Weighted Anderson clusters for the spin-½ Heisenberg J₂–J₃ chain

Each site n ∈ ℤ has a spin Sₙ of length ½ (ħ = 1), and

H = Σₙ [Sₙ·Sₙ₊₂ + Sₙ·Sₙ₊₃].

Bound the ground-state energy per site, e, by sharing each coupling among its copies in a finite cluster, equally and then optimally.

Gaps come from the printed, rounded bounds.

If the translates of K add up to H, then e is at least K's lowest level. All bounds are verified and rounded outwards. On S₁…S₄, equal shares give

K = (1/2) (S₁·S₃ + S₂·S₄) + S₁·S₄.

For total spin 0, with S₁ + S₂ of length 0 or 1, the matrix is [[0, 0], [0, −1]]. The sectors of K begin at −1 for total spin 0 (2 multiplets), −0.809 for 1 (3) and 0.5 for 2 (1). So e ≥ −1.

On S₁…S₇, equal shares give

K = (1/5) (S₁·S₃ + S₂·S₄ + S₃·S₅ + S₄·S₆ + S₅·S₇) + (1/4) (S₁·S₄ + S₂·S₅ + S₃·S₆ + S₄·S₇).

The sectors of K begin at −0.7592 for total spin ½ (14 multiplets), −0.542 for 3/2 (14), −0.110 for 5/2 (6) and 0.5 for 7/2 (1). So e ≥ −0.760.

The lowest multiplet has ⟨S₁·S₃⟩ = −0.39, ⟨S₂·S₄⟩ = −0.27, ⟨S₃·S₅⟩ = −0.03, ⟨S₄·S₆⟩ = −0.27 and ⟨S₅·S₇⟩ = −0.39; ⟨S₁·S₄⟩ = −0.40, ⟨S₂·S₅⟩ = −0.58, ⟨S₃·S₆⟩ = −0.58 and ⟨S₄·S₇⟩ = −0.40. To first order, moving part of a positive coupling to a copy with a higher mean raises the level. Optimizing and rounding gives

K = 0.1 S₁·S₃ + 0.3 S₂·S₄ + 0.2 S₃·S₅ + 0.3 S₄·S₆ + 0.1 S₅·S₇ + 0.4 S₁·S₄ + 0.1 S₂·S₅ + 0.1 S₃·S₆ + 0.4 S₄·S₇.

The sectors of K begin at −0.682 for total spin ½, −0.6901 for 3/2, −0.392 for 5/2 and 0.5 for 7/2. So e ≥ −0.691. This cluster's −0.685 in the table below uses the shares before rounding.

Matrix-product states of bond dimension χ give e ≤ −0.443 (χ = 2), −0.559 (χ = 4), −0.57699 (χ = 8), −0.597 (χ = 16) and −0.600 (χ = 32 to 48). The table has each cluster's lower bound with equal shares, that level's total spin, and the bound with optimized shares. A gap is the distance to −0.600 as a fraction of |e| ≈ 0.600.

cluster | states | equal shares | total spin | gap | optimized | gap | time
S₁…S₄ | 16 | −1 | 0 | 67% | −1 | 67% | 0.01 s
S₁…S₅ | 32 | −0.843 | ½ | 41% | −0.834 | 39% | 0.02 s
S₁…S₆ | 64 | −0.861 | 0 | 44% | −5/6 | 39% | 0.03 s
S₁…S₇ | 128 | −0.760 | ½ | 27% | −0.685 | 14% | 0.04 s
S₁…S₈ | 256 | −0.694 | 0 | 16% | −0.668 | 11% | 0.2 s
S₁…S₉ | 512 | −0.697 | ½ | 16% | −0.657 | 9.5% | 0.2 s
S₁…S₁₀ | 1024 | −0.702 | 0 | 17% | −0.655 | 9.2% | 0.6 s
S₁…S₁₁ | 2048 | −0.667 | ½ | 11% | −0.643 | 7.2% | 0.6 s
S₁…S₁₂ | 4096 | −0.675 | 0 | 13% | −0.634 | 5.7% | 1 s
S₁…S₁₃ | 8192 | −0.665 | ½ | 11% | −0.627 | 4.5% | 2 s
S₁…S₁₄ | 16384 | −0.658 | 0 | 9.7% | −0.625 | 4.2% | 7 s

So −0.625 ≤ e ≤ −0.600. The lower bound comes from the row S₁…S₁₄, by a separate certificate that is not printed. Optimized, S₁…S₉ already beats the −0.658 of 14 spins with equal shares. On S₁…S₁₁ optimizing gains 0.024. With the rest kept equal, reweighting Sₙ·Sₙ₊₂ alone recovers 70% of the unrounded gain; Sₙ·Sₙ₊₃ alone, 26% (separate gains need not add up).

On S₁…S₁₄, the rounded shares below, listed from left to right, prove e ≥ −0.630. This cluster's −0.625 in the table above uses the shares before rounding. At the optimum, some state of the lowest level gives all copies of a term one mean. The means are uncertified.

term | copies' means at equal shares | new shares | common mean at the optimum | trial state
Sₙ·Sₙ₊₂ | −0.58, −0.38, −0.08, −0.24, −0.35, −0.26, −0.26, −0.35, −0.24, −0.08, −0.38, −0.58 | 0.02, 0.05, 0.07, 0.1, 0.13, 0.13, 0.13, 0.13, 0.1, 0.07, 0.05, 0.02 | −0.267 | −0.274
Sₙ·Sₙ₊₃ | −0.24, −0.48, −0.35, −0.40, −0.22, −0.38, −0.22, −0.40, −0.35, −0.48, −0.24 | 0.04, 0.08, 0.06, 0.12, 0.14, 0.12, 0.14, 0.12, 0.06, 0.08, 0.04 | −0.357 | −0.327

Periodic rings have the uncertified energies per site −0.6020 for 14 sites (inside [−0.625, −0.600]), −0.6011 for 15 (inside) and −0.6224 for 16 (inside).

With coupling J on Sₙ·Sₙ₊₃, the cluster S₁…S₇ has these rounded best shares. The upper bounds use χ ≤ 16.

J | equal-share bound | shares of Sₙ·Sₙ₊₂ | Sₙ·Sₙ₊₃ | e ≥ | e ≤
0.25 | −0.534 | 0.15, 0.2, 0.3, 0.2, 0.15 | 0.1, 0.025, 0.025, 0.1 | −0.505 | −0.446
0.5 | −0.572 | 0.14, 0.22, 0.28, 0.22, 0.14 | 0.16, 0.09, 0.09, 0.16 | −0.529 | −0.472
1.5 | −1.027 | 0.1, 0.3, 0.2, 0.3, 0.1 | 0.65, 0.1, 0.1, 0.65 | −0.912 | −0.772
2 | −1.317 | 0.1, 0.3, 0.2, 0.3, 0.1 | 0.9, 0.1, 0.1, 0.9 | −1.148 | −0.966